Local energies for atoms coupled to cavities on an open chain of four sites

The bonds ⟨ij⟩ are 1–2, 2–3, 3–4. N bosonic excitations hop by −Σ t(bᵢ†bⱼ + bⱼ†bᵢ). On sites 1 and 4 a two-level atom holds at most one, at energy δ, and elsewhere a cavity holds any number, at energy 0. Enclose the lowest eigenvalue E₀ for
  (a) N = 3; t = 1; δ = 4
  (b) N = 3; t = 1; δ = −4
  (c) N = 3; t = 1; δ = −2

Bounds are rounded outwards (lower ones down, upper ones up). Percentages come from the rounded numbers as printed.

(a) Use the symmetric wavefunction ψ of the N positions, labelled by the sites' occupations. A hop from a site with n bosons then carries a factor n. No off-diagonal element is positive, so by Perron–Frobenius some ground state is nonnegative and has every symmetry. Up to the site permutation (1 4)(2 3), the amplitudes (with their weights) are ψ₁ on 1200 (6), ψ₂ on 1110 (12), ψ₃ on 1101 (12), ψ₄ on 1020 (6), ψ₅ on 0300 (2), ψ₆ on 0210 (6). The weight w counts the configurations that share an amplitude, times N!/Π nᵢ!. H is symmetric for the squared norm Σ wψ², and ⟨H⟩ = Σ wψ(Hψ)/Σ wψ². On the amplitudes, H acts as
  (Hψ)₁ = 4ψ₁ − 2ψ₂ − ψ₅
  (Hψ)₂ = −ψ₁ + 4ψ₂ − ψ₃ − ψ₄ − ψ₆
  (Hψ)₃ = −ψ₂ + 7ψ₃ − ψ₄
  (Hψ)₄ = −2ψ₂ − 2ψ₃ + 4ψ₄ − ψ₆
  (Hψ)₅ = −3ψ₁ − 3ψ₆
  (Hψ)₆ = −2ψ₂ − ψ₄ − ψ₅ − 2ψ₆
The row sums are 1, 0, 5, −1, −6, −6, so E₀ ≥ −6 (Gershgorin).

For any positive ψ, the lowest level is a weighted average of the entry-by-entry ratios Hψ/ψ, as the overlap of ψ with that nonnegative ground state shows. So the least ratio is a lower bound (Barta), while ⟨H⟩ is an upper bound. ψ = (1, 1, 1, 1, 3, 3) gives Hψ = (−1, −2, 5, −3, −12, −12), with ratios −1, −2, 5, −3, −4, −4. The least gives E₀ ≥ −4, and ⟨H⟩ = (−6 − 24 + 60 − 18 − 72 − 216)/(6 + 12 + 12 + 6 + 18 + 54) = −23/9 ≤ −2.5555.

ψ = (4, 4, 1, 4, 20, 20) gives Hψ = (−12, −13, −1, −14, −72, −72), with ratios −3, −3.25, −1, −3.5, −3.6, −3.6. The least gives E₀ ≥ −18/5 = −3.6, and ⟨H⟩ = (−288 − 624 − 12 − 336 − 2880 − 8640)/(96 + 192 + 12 + 96 + 800 + 2400) = −3195/899 ≤ −3.5539.

ψ = (14, 14, 3, 15, 74, 74) gives Hψ = (−46, −50, −8, −48, −264, −265), with ratios of about −3.29, −3.57, −2.67, −3.2, −3.57, −3.58. The least gives E₀ ≥ −265/74 ≥ −3.5811, and ⟨H⟩ = (−3864 − 8400 − 288 − 4320 − 39072 − 117660)/(1176 + 2352 + 108 + 1350 + 10952 + 32856) ≤ −3.5578.

Hence −3.5811 ≤ E₀ ≤ −3.5578, a gap of 0.65% of the trial energy's depth below the best unsymmetrized configuration (at 0). Numerically (uncertified) E₀ ≈ −3.5590, so the lower bound has 95% of the slack.

(b) Now
  (Hψ)₁ = −4ψ₁ − 2ψ₂ − ψ₅
  (Hψ)₂ = −ψ₁ − 4ψ₂ − ψ₃ − ψ₄ − ψ₆
  (Hψ)₃ = −ψ₂ − 9ψ₃ − ψ₄
  (Hψ)₄ = −2ψ₂ − 2ψ₃ − 4ψ₄ − ψ₆
  (Hψ)₅ = −3ψ₁ − 3ψ₆
  (Hψ)₆ = −2ψ₂ − ψ₄ − ψ₅ − 2ψ₆
The row sums are −7, −8, −11, −9, −6, −6, so E₀ ≥ −11.

ψ = (1, 2, 5, 3, 1, 1) gives Hψ = (−9, −18, −50, −27, −6, −10), with ratios −9, −9, −10, −9, −6, −10. The least gives E₀ ≥ −10, and ⟨H⟩ = (−54 − 432 − 3000 − 486 − 12 − 60)/(6 + 48 + 300 + 54 + 2 + 6) = −1011/104 ≤ −9.7211.

ψ = (2, 4, 12, 6, 2, 3) gives Hψ = (−18, −39, −118, −59, −15, −22), with ratios of about −9, −9.75, −9.83, −9.83, −7.5, −7.33. The least gives E₀ ≥ −59/6 ≥ −9.8334, and ⟨H⟩ = (−216 − 1872 − 16992 − 2124 − 60 − 396)/(24 + 192 + 1728 + 216 + 8 + 54) ≤ −9.7479.

ψ = (6, 14, 46, 22, 4, 7) gives Hψ = (−56, −137, −450, −215, −39, −68), with ratios of about −9.33, −9.79, −9.78, −9.77, −9.75, −9.71. The least gives E₀ ≥ −137/14 ≥ −9.7858, and ⟨H⟩ = (−2016 − 23016 − 248400 − 28380 − 312 − 2856)/(216 + 2352 + 25392 + 2904 + 32 + 294) ≤ −9.7781.

Hence −9.7858 ≤ E₀ ≤ −9.7781, a gap of 0.43% of the trial energy's depth below the best unsymmetrized configuration (at −8). Numerically E₀ ≈ −9.77842, so the lower bound has 96% of the slack.

(c) Now
  (Hψ)₁ = −2ψ₁ − 2ψ₂ − ψ₅
  (Hψ)₂ = −ψ₁ − 2ψ₂ − ψ₃ − ψ₄ − ψ₆
  (Hψ)₃ = −ψ₂ − 5ψ₃ − ψ₄
  (Hψ)₄ = −2ψ₂ − 2ψ₃ − 2ψ₄ − ψ₆
  (Hψ)₅ = −3ψ₁ − 3ψ₆
  (Hψ)₆ = −2ψ₂ − ψ₄ − ψ₅ − 2ψ₆
The row sums are −5, −6, −7, −7, −6, −6, so E₀ ≥ −7.

ψ = (2, 3, 4, 4, 3, 3) gives Hψ = (−13, −19, −27, −25, −15, −19), with ratios of about −6.5, −6.33, −6.75, −6.25, −5, −6.33. The least gives E₀ ≥ −27/4 = −6.75, and ⟨H⟩ = (−156 − 684 − 1296 − 600 − 90 − 342)/(24 + 108 + 192 + 96 + 18 + 54) = −264/41 ≤ −6.4390.

ψ = (7, 11, 17, 15, 8, 10) gives Hψ = (−44, −71, −111, −96, −51, −65), with ratios of about −6.29, −6.45, −6.53, −6.4, −6.375, −6.5. The least gives E₀ ≥ −111/17 ≥ −6.5295, and ⟨H⟩ = (−1848 − 9372 − 22644 − 8640 − 816 − 3900)/(294 + 1452 + 3468 + 1350 + 128 + 600) ≤ −6.4755.

ψ = (27, 44, 70, 60, 31, 40) gives Hψ = (−173, −285, −454, −388, −201, −259), with ratios of about −6.41, −6.48, −6.49, −6.47, −6.48, −6.475. The least gives E₀ ≥ −227/35 ≥ −6.4858, and ⟨H⟩ = (−28026 − 150480 − 381360 − 139680 − 12462 − 62160)/(4374 + 23232 + 58800 + 21600 + 1922 + 9600) ≤ −6.4768.

Hence −6.4858 ≤ E₀ ≤ −6.4768, a gap of 0.36% of the trial energy's depth below the best unsymmetrized configuration (at −4). Numerically E₀ ≈ −6.47695, so the lower bound has 98% of the slack.